Spin-polarized electrons in the n = 1 Landau level at ν = 4/5 with Rytova–Keldysh repulsion: bounds in the thermodynamic limit

Spin-polarized electrons are restricted to the n = 1 Landau level of the infinite plane, at filling ν = 4/5. In units of the magnetic length ℓ and e²/ℓ, the potential's Fourier transform is 2πf(q)/q with f = 1/(1 + q), the level's form factor is F(q) exp(−q²/4) with F = 1 − (1/2) q², and a uniform background cancels the q = 0 term. Bound e, the least energy per particle of a translation-invariant state.

Bounds are rounded outwards (lower ones down, upper ones up). Gaps come from the printed numbers.

A full level has the exchange energy −X, with X = ½∫ f F² exp(−q²/2) dq ≈ 0.284657 (rounded up), and uniform Hartree–Fock has e₀ = −νX ≈ −0.22773. Fourier components b_G of the local filling add Σ b_G² U(G)/(2ν), where U is the direct minus the exchange potential. These periodic states (the crystals are triangular), averaged over translations, bound e from above. Each shows its first shells with |b_G| > 0.002, with U at the unrounded G, and r collects the other shells and the rounding.
Stripes of wave number 1.1, G ≈ 1.10, 2.20, 3.30: e₀ + (5/8)·[2·0.187²·(−0.417) + 2·0.151²·(−0.367) + 2·0.101²·(−0.309) + r] ≤ −0.261, with r ≈ −0.002.
Hole crystal, G ≈ 1.20, 2.09, 2.41: e₀ + (5/8)·[6·0.139²·(−0.429) + 6·0.067²·(−0.372) + 6·0.047²·(−0.358) + r] ≤ −0.26881, with r ≈ −0.00124.
Two-hole bubbles, G ≈ 0.85, 1.48, 1.70: e₀ + (5/8)·[6·0.137²·(−0.306) + 6·0.053²·(−0.421) + 6·0.027²·(−0.400) + r] ≤ −0.260, with r ≈ −0.0084.
Three-hole bubbles, G ≈ 0.70, 1.20, 1.39: e₀ + (5/8)·[6·0.136²·(−0.125) + 6·0.050²·(−0.429) + 6·0.023²·(−0.427) + r] ≤ −0.247, with r ≈ −0.01.

The pair projector on relative angular momentum m has the Fourier transform 4π L_m(q²) exp(−q²/2), with Laguerre's L_m. A positive-definite interaction costs at least its Hartree energy less its self-energy, which for that projector is ν − (−1)^m per particle. Pairs with even m don't occur, so their energies can be changed freely, and the others can be lowered. So add any pair energies w_m with w_m ≤ 0 for odd m and P(q) = f F² + 2q Σ w_m L_m(q²) ≥ 0 for q ≥ 0. As hole pairs can't be negative, the number of pairs per particle at each odd m is also at least 2(2ν − 1)/ν = 3/2. Then e ≥ −X − (1/5) Σ_even w_m + (3/10) Σ_odd w_m.
With w₀, …, w₄ = −0.056, −0.019, −0.036, −0.01, 0, Σ w_m L_m(x) = −0.121 + 0.121 x − 0.066 x²/2! + 0.01 x³/3!, at x = q². An exact root count shows P ≥ 0, with local minima of 0.0031 at q ≈ 1.33 and 0.015 at q ≈ 2.75. So e ≥ −0.284657 + (−1/5)·(−0.092) + (3/10)·(−0.029) ≥ −0.27496.
With w₀, …, w₆ = −0.095, −0.042, −0.053, −0.021, −0.007, −0.002, 0, Σ w_m L_m(x) = −0.22 + 0.249 x − 0.178 x²/2! + 0.069 x³/3! − 0.017 x⁴/4! + 0.002 x⁵/5!, at x = q². An exact root count shows P ≥ 0, with local minima of 0.00014 at q ≈ 1.24 and 0.0068 at q ≈ 2.35. So e ≥ −0.284657 + (−1/5)·(−0.155) + (3/10)·(−0.065) ≥ −0.27316.

The table gives the best such bound, with w_m to six places, as more m are used, so its rows are separate certificates that can beat the more coarsely rounded working above. It also describes the dual optimum (uncertified): the rings where P = 0, which carry all its structure factor, and its pairs per particle in each channel, which would be 8/5 without correlations.
m ≤ | e ≥ | gap | first rings, q | pairs, m = 1, 3, … | time
0 | −0.28466 | 39% | – | – | 60 ms
2 | −0.28466 | 39% | – | – | 0.1 s
4 | −0.27469 | 14% | 1.32, 2.75 | 1.50, 1.50 | 0.4 s
6 | −0.27290 | 10% | 1.24, 2.38, 3.71 | 1.50, 1.50, 1.50 | 0.3 s
8 | −0.27260 | 9.2% | 1.22, 2.27, 3.38 | 1.50, 1.50, 1.50, 1.50 | 0.4 s
12 | −0.27260 | 9.2% | 1.22, 2.26, 3.37 | 1.50, 1.50, 1.50, 1.51 | 0.4 s
20 | −0.27252 | 9.0% | 1.21, 2.17, 2.67 | 1.50, 1.50, 1.50, 1.60 | 0.7 s
32 | −0.27249 | 9.0% | 1.20, 2.05, 2.41 | 1.50, 1.50, 1.50, 1.62 | 2 s
So −0.27249 ≤ e ≤ −0.26881, with the lower bound from the row m ≤ 32, whose own certificate isn't printed. Gaps are shares of e₀ − (−0.26881) = 0.04108, and include the trial state's error.

Other fillings, with m ≤ 20:
ν | e ≥ | e ≤ | best state tried
1/6 | −0.22578 | −0.21459 | electron crystal
1/4 | −0.24631 | −0.22662 | electron crystal
1/3 | −0.25448 | −0.23009 | electron crystal
2/5 | −0.25900 | −0.23529 | two-electron bubbles
1/2 | −0.26503 | −0.24210 | two-electron bubbles